Ground-state bootstrap of two coupled Kerr oscillators

Bosonic modes a and b have, with no cut-off on the number of quanta,
  H = a†²a² − 3a†a + 2b†²b² + 0.5(a†b + b†a).
Bound its lowest eigenvalue E₀ on both sides.

Bounds, including derived ones, are rounded outwards (lower ones down, upper ones up). Widths, growth factors and percentages come from the printed numbers, and keep two significant digits.

H conserves a†a + b†b. Means are taken in a ground state, averaged over all phase rotations that fix H and complex conjugation, so they are real. The equations of motion are
  [a, H] = 2a†a² − 3a + 0.5b
  [b, H] = 4b†b² + 0.5a
Stationarity, ⟨[O, H]⟩ = 0, gives
  O = a†b: −2⟨a†b†a²⟩ + 4⟨b†²ab⟩ + 0.5⟨a†a⟩ + 3⟨b†a⟩ − 0.5⟨b†b⟩ = 0
No operator lowers the ground energy, so ⟨O†[H, O]⟩ ≥ 0:
  O = a: −2⟨a†²a²⟩ + 3⟨a†a⟩ − 0.5⟨b†a⟩ ≥ 0
  O = a†: 2⟨a†²a²⟩ + ⟨a†a⟩ + 0.5⟨b†a⟩ − 3 ≥ 0
  O = b: −4⟨b†²b²⟩ − 0.5⟨b†a⟩ ≥ 0
  O = b†: 4⟨b†²b²⟩ + 0.5⟨b†a⟩ + 8⟨b†b⟩ ≥ 0
  O = a†a: −0.5⟨b†a⟩ ≥ 0
  O = a†b: 2⟨a†²b†a²b⟩ − 4⟨a†b†²ab²⟩ − 0.5⟨a†b†a²⟩ + ⟨a†b†ab⟩ + 0.5⟨b†²ab⟩ − 4⟨b†²b²⟩ − 0.5⟨b†a⟩ − 3⟨b†b⟩ ≥ 0

For a short certificate, H equals −4.76 + Σ v†Gv, where the positive pivots of G's Gaussian elimination show that it is a sum of squares:
  v = (b†b, b†a, a†b, a†a, 1), G = [0.592, 0.0512, −0.2662, −0.1145, −0.3685; 0.0512, 0.0458, −0.0513, −0.2066, 0.393; −0.2662, −0.0513, 0.145, 0.196, −0.1402; −0.1145, −0.2066, 0.196, 0.995, −2.0204; −0.3685, 0.393, −0.1402, −2.0204, 4.76], pivots ≈ 0.59, 0.041, 0.0060, 0.021, 0.027
    v†Gv = 0.995a†²a² − 0.0106(a†²ab + a†b†a²) − 0.0513(a†²b² + b†²a²) − 0.0382a†b†ab − 0.215(a†b†b² + b†²ab) + 0.592b†²b² − 3a†a + 0.5(a†b + b†a) + 4.76
  v = (b², ab, a²), G = [1.408, 0.215, 0.0513; 0.215, 0.0382, 0.0106; 0.0513, 0.0106, 0.005], pivots ≈ 1.4, 0.0054, 0.0017
    v†Gv = 0.005a†²a² + 0.0106(a†²ab + a†b†a²) + 0.0513(a†²b² + b†²a²) + 0.0382a†b†ab + 0.215(a†b†b² + b†²ab) + 1.408b†²b²
So E₀ ≥ −4.76. With squares only, the optimum has ⟨(a†a + b†b − 2)(a†a + b†b − 3)⟩ = −0.095, which no whole number of quanta allows. Imposing the sign of such products, near the mean numbers that diagonalization gives for the Kerr modes and their total, closes 11% of its distance from the best upper bound found below.

By themselves, squares O†O with O above degree 2 add nothing, since their leading terms can't cancel. They count in the rows that impose both ⟨O†O⟩ ≥ 0 and ⟨O†[H, O]⟩ ≥ 0, which do not use the products. The table has the least and greatest ⟨H⟩ that the constraints allow, for all O up to a degree, from exactly checked semidefinite duals. The width between them is relative to 1.88, the best upper bound's gain over the best coherent state, whose energy is about −2.753.

constraints | free moments | lower | upper | width | seconds
squares only | 9 | −4.7190 | none | — | 0.05
squares and such products | 9 | −4.7098 | none | — | 0.1
both, degree 2 | 14 | −4.719 | −1.27 | 1.8 | 0.1
both, degree 3 | 23 | −4.653 | −4.39 | 0.14 | 0.2
both, degree 4 | 34 | −4.63698828 | −4.621 | 0.0085 | 0.7
both, degree 5 | 47 | −4.63698828 | −4.63698827 | 5.3×10⁻⁹ | 2

A trial state with 30 oscillator states a mode gives E₀ ≤ −4.63698827. With constraints left out at degree 4, and a looser tolerance that alone can cost up to 2×10⁻⁸, each bound's distance from the opposite end of the best interval, [−4.63698828, −4.63698827], grows by the factor in brackets:

restriction | lower | upper
O above degree 2 only annihilates | −4.693 (×5.6×10⁶) | −1.33 (×210)
O above degree 2 has at most one creation operator | −4.637025 (×3700) | −1.96 (×170)
no O above degree 2 mixes modes | −4.666 (×2.9×10⁶) | −3.97 (×42)
⟨O†[H, O]⟩ ≥ 0 only to degree 3, stationarity kept | −4.63698829 (×2.0) | −4.621 (×1.0)
⟨O†O⟩ only to degree 3 | −4.650 (×1.3×10⁶) | −4.47 (×10)

With ⟨H⟩ at most the trial state's energy, the constraints bound other means, beside uncertified values.

mean of | certified at degree 4 | an optimum with squares only
a†a | [2.18882, 2.18883] | 2.10
b†b | [0.81117, 0.81118] | 0.68
a†²a² | [2.80443, 2.80445] | 2.47
a†b + b†a | [−1.94652, −1.94651] | −1.88
a†b†ab | [1.57320, 1.57321] | 1.26

The best coherent state, rounded to a = 1.3 and b = −0.5, gives E₀ ≤ −2.738. On the Fock states |1, 2⟩, |2, 1⟩, |3, 0⟩,
  H = [1, 1, 0; 1, −4, 0.5√3; 0, 0.5√3, −3],
and the vector (−0.18, 1, −0.53) gives E₀ ≤ −4.6358. The ratio ⟨a†²a²⟩/⟨a†a⟩² is in [0.5853, 0.5854], so the number distribution is narrower than Poisson's. The covariance of a†a and b†b is negative, in [−0.20234, −0.20229].